Boundary terms in a cluster bound for the symmetric periodic Anderson model on the chain with third-neighbour bonds at n = 2

Spin-½ electrons move on an infinite one-dimensional lattice. Each site i also has a second orbital, labelled i′. The bonds are of two types:
  α (first neighbours): j–(j+1), with t = 1
  β (third neighbours): j–(j+3), with t = −0.3
Each site has four bonds.

  H = −Σ_bonds t T_ij + Σ_sites [(U₂/2) q_i′² − v T_ii′],

with T_ij = Σ_σ (c†_iσ c_jσ + h.c.) and q_i = n_i − 1. Here U₂ = 6 and v = 1. There are n = 2 electrons per site, and e is the ground-state energy per site.

Take the cluster 0 1 3, with sites numbered 1 to 3 in that order. Which equalities between the means of equivalent operators raise its lower bound on e most, starting from equal weights?

Bounds are rounded outwards (lower ones down, upper ones up). Gaps and percentages come from the printed numbers.

Averaging a ground state over the lattice's symmetries keeps its energy and gives equivalent terms equal means. So if a cluster operator h has the same total coefficient, for each type of term, as one cell of H, then e = ⟨h⟩, which is at least the lowest level λ of h over all sectors of particle number and Sᶻ. Particle–hole symmetry makes a chemical potential unnecessary. A cluster's means refer to the lowest state of h, or to a mixture if there are several. The cluster has the bonds α 12, β 13. Equal weights give
  h = −(1/3)(T_11′ + T_22′ + T_33′) − T_12 + 0.3 T_13 + (q_1′² + q_2′² + q_3′²),
and e ≥ −2.5310. The largest sector has 400 states. Some of the means that should agree are (uncertified)
  q_1′² 0.036, q_2′² 0.041, q_3′² 0.193;
  T_11′ 0.410, T_22′ 0.439, T_33′ 1.535.

Upper bounds come from trial states. Uncorrelated sites, filled at random so as to minimize just the on-site terms, have energy −1. A Hartree–Fock state in a doubled cell (local spins up to 0.46 per orbital, hardly any net spin) gives e ≤ −1.6685. Matrix-product states of bond dimension 16, 40 and 100 give e ≤ −1.6790, −1.6983 and −1.7033. A gap is the distance from a lower bound to −1.7033, relative to the energy −1 + 1.7033 = 0.7033 gained over the uncorrelated sites.

If operators F and G are equivalent in the lattice, a multiple of F − G may be added to h, and the best one forces ⟨F⟩ = ⟨G⟩. We write S_i for the spin at i, X_ij = Σ_σ (c†_iσ c_jσ + h.c.)(n_i,−σ − ½), Y_ij = Σ_σ (c†_iσ c_jσ + h.c.)(n_i,−σ − n_j,−σ)² and S_ij = ½ c†_i σ c_j + h.c. (σ being the Pauli matrices). For the five types of operator whose means disagree most, among simple ones on up to three orbitals, imposing just the most violated relation gives
  Y_33′ − Y_11′, with mean 1.257: e ≥ −2.3618;
  T_33′ − T_11′, with mean 1.125: e ≥ −2.3845;
  q_1² T_33′ − q_3² T_11′, with mean 0.672: e ≥ −2.3906;
  q_2² T_33′ − q_3² T_22′, with mean 0.652: e ≥ −2.4033;
  S_1·S_1′ − S_3·S_3′, with mean 0.510: e ≥ −2.3540.
Each step below makes such trials and keeps the best, reoptimizing all coefficients. An arrow is a translation, and ~ another symmetry.
step | F | G | their sites | ⟨F⟩, ⟨G⟩ before | both after | lower bound | its rise as a share of the starting gap
1 | S_1·S_1′ | S_3·S_3′ | 0 → 3 | −0.056, −0.566 | −0.098 | −2.3540 | 21%
2 | T_33′ | T_11′ | 3 → 0 | 0.750, 0.447 | 0.546 | −2.3386 | 1.9%
3 | S_2·S_3′ | S_2′·S_3 | 1 3 ~ 1 3 | −0.017, −0.396 | −0.020 | −2.3303 | 1.0%
4 | q_1² | q_3² | 0 → 3 | 0.488, 0.133 | 0.488 | −2.3302 | 0.01%
5 | X_1′2 | X_2′1 | 0 1 ~ 1 0 | 0.176, 0.143 | 0.163 | −2.3282 | 0.2%
6 | Y_22′ | Y_11′ | 1 → 0 | 0.391, 0.352 | 0.360 | −2.3267 | 0.2%
7 | S_2′·S_23 | S_3′·S_23 | 1 3 ~ 3 1 | 0.025, −0.063 | −0.018 | −2.3247 | 0.2%
8 | X_3′1 | X_1′3 | 3 0 ~ 0 3 | −0.029, −0.058 | −0.039 | −2.3239 | 0.1%
9 | q_1² T_22′ | q_2² T_11′ | 0 1 ~ 1 0 | 0.253, 0.224 | 0.239 | −2.3231 | 0.1%
10 | S_1′·S_13′ | S_3′·S_1′3 | 0 3 ~ 3 0 | −0.041, −0.066 | −0.050 | −2.3228 | 0.04%
11 | S_1·S_3′ | S_1′·S_3 | 0 3 ~ 0 3 | 0.022, 0.004 | 0.022 | −2.3226 | 0.02%

At step 2 the largest mismatch, 0.423 between Y_33′ and Y_11′, would have gained 0.0088, against 0.0154 for the one kept. Steps 1, 3, 4, 5, 6, 7, 8, 9, 10 and 11 bring in operators that h did not contain. Rounded to three decimals, which removes step 4, the final certificate adds to h
  0.154(S_1·S_1′ − S_3·S_3′) + 0.118(T_33′ − T_11′) + 0.053(S_2·S_3′ − S_2′·S_3) + 0.332(X_1′2 − X_2′1) + 0.124(Y_22′ − Y_11′) + 0.049(S_2′·S_23 − S_3′·S_23) + 0.061(X_3′1 − X_1′3) + 0.06(q_1² T_22′ − q_2² T_11′) + 0.029(S_1′·S_13′ − S_3′·S_1′3) + 0.016(S_1·S_3′ − S_1′·S_3).
With 0, 1, 2, … electrons the lowest levels are about 3.00, 1.48, 0.10, −0.97, −2.02, −2.323, −2.323, −2.323, −2.02, −0.97, 0.10, 1.48, 3.00. The proved minimum gives e ≥ −2.3228. A separate certificate, not shown, has less rounded coefficients, and its own minimum over all particle numbers gives −2.3226.

Optimizing the weights of H's terms imposes 4 relations and gives −2.3386. Whole families (on any orbitals, primed or not), with P_ij = c†_i↑ c†_i↓ c_j↓ c_j↑ + h.c. and R_kij = c†_k↑ c†_k↓ (c_i↓ c_j↑ + c_j↓ c_i↑) + h.c., add to that:
family | more relations | lower bound | share of that gap closed
+ X_ij | 6 | −2.3246 | 2.2%
+ q_k² S_i·S_j | 18 | −2.3269 | 1.8%
+ S_i·S_j | 5 | −2.3273 | 1.8%
+ q_k² T_ij | 12 | −2.3289 | 1.5%
+ P_ij | 5 | −2.3307 | 1.2%
+ q_i q_j | 5 | −2.3325 | 1.0%
+ Y_ij | 3 | −2.3330 | 0.9%
+ q_i² q_j² | 5 | −2.3340 | 0.7%
+ S_k·S_ij | 6 | −2.3344 | 0.7%
+ T_ij | 1 | −2.3346 | 0.6%
+ q_i² | 2 | −2.3346 | 0.6%
+ R_kij | 6 | −2.3371 | 0.2%
+ q_k T_ij | 6 | −2.3373 | 0.2%
+ the families on up to two orbitals together | 32 | −2.3223 | 2.6%
+ the families on up to three orbitals together | 80 | −2.3194 | 3.0%
The first eight families' largest mismatches at the optimized weights are X_23 −0.043 against X_32 −0.194; q_3² S_1·S_1′ 0.004 against q_1² S_3·S_3′ −0.201; S_2·S_3′ −0.080 against S_2′·S_3 −0.419; q_1² T_33′ 0.273 against q_3² T_11′ 0.046; P_2′3 0.015 against P_23′ 0.002; q_2 q_3′ −0.002 against q_2′ q_3 −0.015; Y_2′3 0.400 against Y_23′ 0.088; q_1² q_3′² 0.030 against q_1′² q_3² 0.005.
The last row took 12 s from a warm start, and the eleven chosen relations reach 98% of its gain over their starting point.

The gap 0.6161 of the best bound splits among the terms of H by the difference of their uncertified means:
term | coefficient per site | mean in the bound | in the best trial state | part of the gap
q_i′² | 3 | 0.056 | 0.094 | 0.114
T_ii′ | −1 | 0.542 | 0.791 | −0.249
T_ij on α bonds | −1 | 1.791 | 1.097 | 0.694
T_ij on β bonds | 0.3 | −0.515 | −0.324 | 0.057

Result: −2.3194 ≤ e ≤ −1.7033, a gap of 88%. The lower bound comes from adding the families on up to three orbitals together, by a separate certificate that is not shown. The best mean-field energy found, −1.6685, is too high by 0.0348 to 0.6509.